A strict-correlation bound on the ground state of three electrons hopping on 8 sites of a honeycomb lattice

A finite lattice model has three spin-polarized electrons, at most one per site. Along two unit vectors at 60°, the sites are A (1,0), B (3,0), C (1,1), D (2,1), E (0,2), F (2,2), G (0,3), H (1,3):

  A   B
   C D
  E   F
   G H

The screened pair energy 120 exp(−r/5)/r is rounded to w = 98, 49, 40, 27, 22 at squared distances r² = 1, 3, 4, 7, 9. With n_i counting the particles on site i, the Hamiltonian is Ĥ = T + W, where W is the total repulsion and T hops with amplitude −t = −30 along the bonds AC, BD, CD, CE, DF, EG, FH, GH. E₀ is its lowest eigenvalue.

Bounds are rounded outwards (lower ones down, upper ones up). Gaps come from the printed numbers.

The pair energies are
   B  C  D  E  F  G  H
A 40 98 49 49 27 27 22
B    49 98 27 49 22 27
C       98 98 49 49 40
D          49 98 40 49
E             40 98 49
F                49 98
G                   98

Upper bounds. Without hopping, a best configuration (list of occupied sites) is ABG, with repulsion 40 + 27 + 22 = 89, so E₀ ≤ 89. A trial vector from diagonalizing 56 states gives E₀ ≤ −1.20, with ⟨n⟩ = A 0.60, B 0.60, C 0.29, D 0.29, E 0.18, F 0.18, G 0.43, H 0.43. Gaps are relative to the 90.20 that hopping gains.

Lower bounds. For any potential u, Ĥ = (T + Σ u_i n_i) + (W − Σ u_i n_i). The first part describes free fermions, and is at least the sum of its lowest filled levels, which are rounded down here. The second is classical, and is at least its minimum over the 56 configurations.
1. Take u = 0. The filled levels sum to −65.81 − 38.85 − 35.81 = −140.47. The classical minimum is 89, at ABG (tied with ABH). So E₀ ≥ −51.47 (gap 56%).
2. Take the mean field of the trial occupations, Σ_{j≠i} w_ij ⟨n_j⟩, rounded and shifted: u = (0, 0, 80, 80, 58, 58, 23, 23). The filled levels sum to −23.28 − 12.49 − 8.86 = −44.63. The classical minimum is 147 − 161 = −14, at CFG (tied with DEH). So E₀ ≥ −58.63 (gap 64%).
3. Maximize over u, which is Kohn–Sham theory with the strictly correlated functional, and round: u = (0, 0, 37, 37, 24, 24, 11, 11). The filled levels sum to −43.36 − 23.93 − 17.76 = −85.05. The classical minimum is 116 − 48 = 68, at ADG (tied with AEF, AFG, BCH, BEF and BEH). So E₀ ≥ −17.05 (gap 18%).

Before u is rounded, mixtures of the free ground states and of the classical minima share one density, A 0.50, B 0.50, C 0.33, D 0.33, E 0.25, F 0.25, G 0.42, H 0.42 (uncertified). The determinant of the filled levels is itself a trial state, with energy at most 3.9. The gap of 15.85 has two sources: the trial vector lies 3.33 above step 3's sum of levels and 12.52 above its classical minimum. Eight of the vector's likeliest configurations are
configuration | repulsion W | Σu | W − Σu above its minimum | probability
ABG | 40 + 27 + 22 = 89 | 11 | 10 | 0.135
ABH | 40 + 22 + 27 = 89 | 11 | 10 | 0.135
ADG | 49 + 27 + 40 = 116 | 48 | 0 | 0.096
BCH | 49 + 27 + 40 = 116 | 48 | 0 | 0.096
ADH | 49 + 22 + 49 = 120 | 48 | 4 | 0.072
BCG | 49 + 22 + 49 = 120 | 48 | 4 | 0.072
AFG | 27 + 27 + 49 = 103 | 35 | 0 | 0.044
BEH | 27 + 27 + 49 = 103 | 35 | 0 | 0.044

Changing the hopping, with u optimized anew and each gap relative to that hopping's gain:
t | E₀ ≥, with u = 0 | E₀ ≥, best u | E₀ ≤ | gap
2 | 79.6 | 86.454 | 86.586 | 5.5%
5 | 65.5 | 80.73 | 81.51 | 10%
20 | −4.7 | 26.23 | 37.35 | 22%
30 | −51.5 | −17.05 | −1.20 | 18%
50 | −145.2 | −105.40 | −86.29 | 11%
200 | −847.5 | −802.16 | −778.09 | 2.8%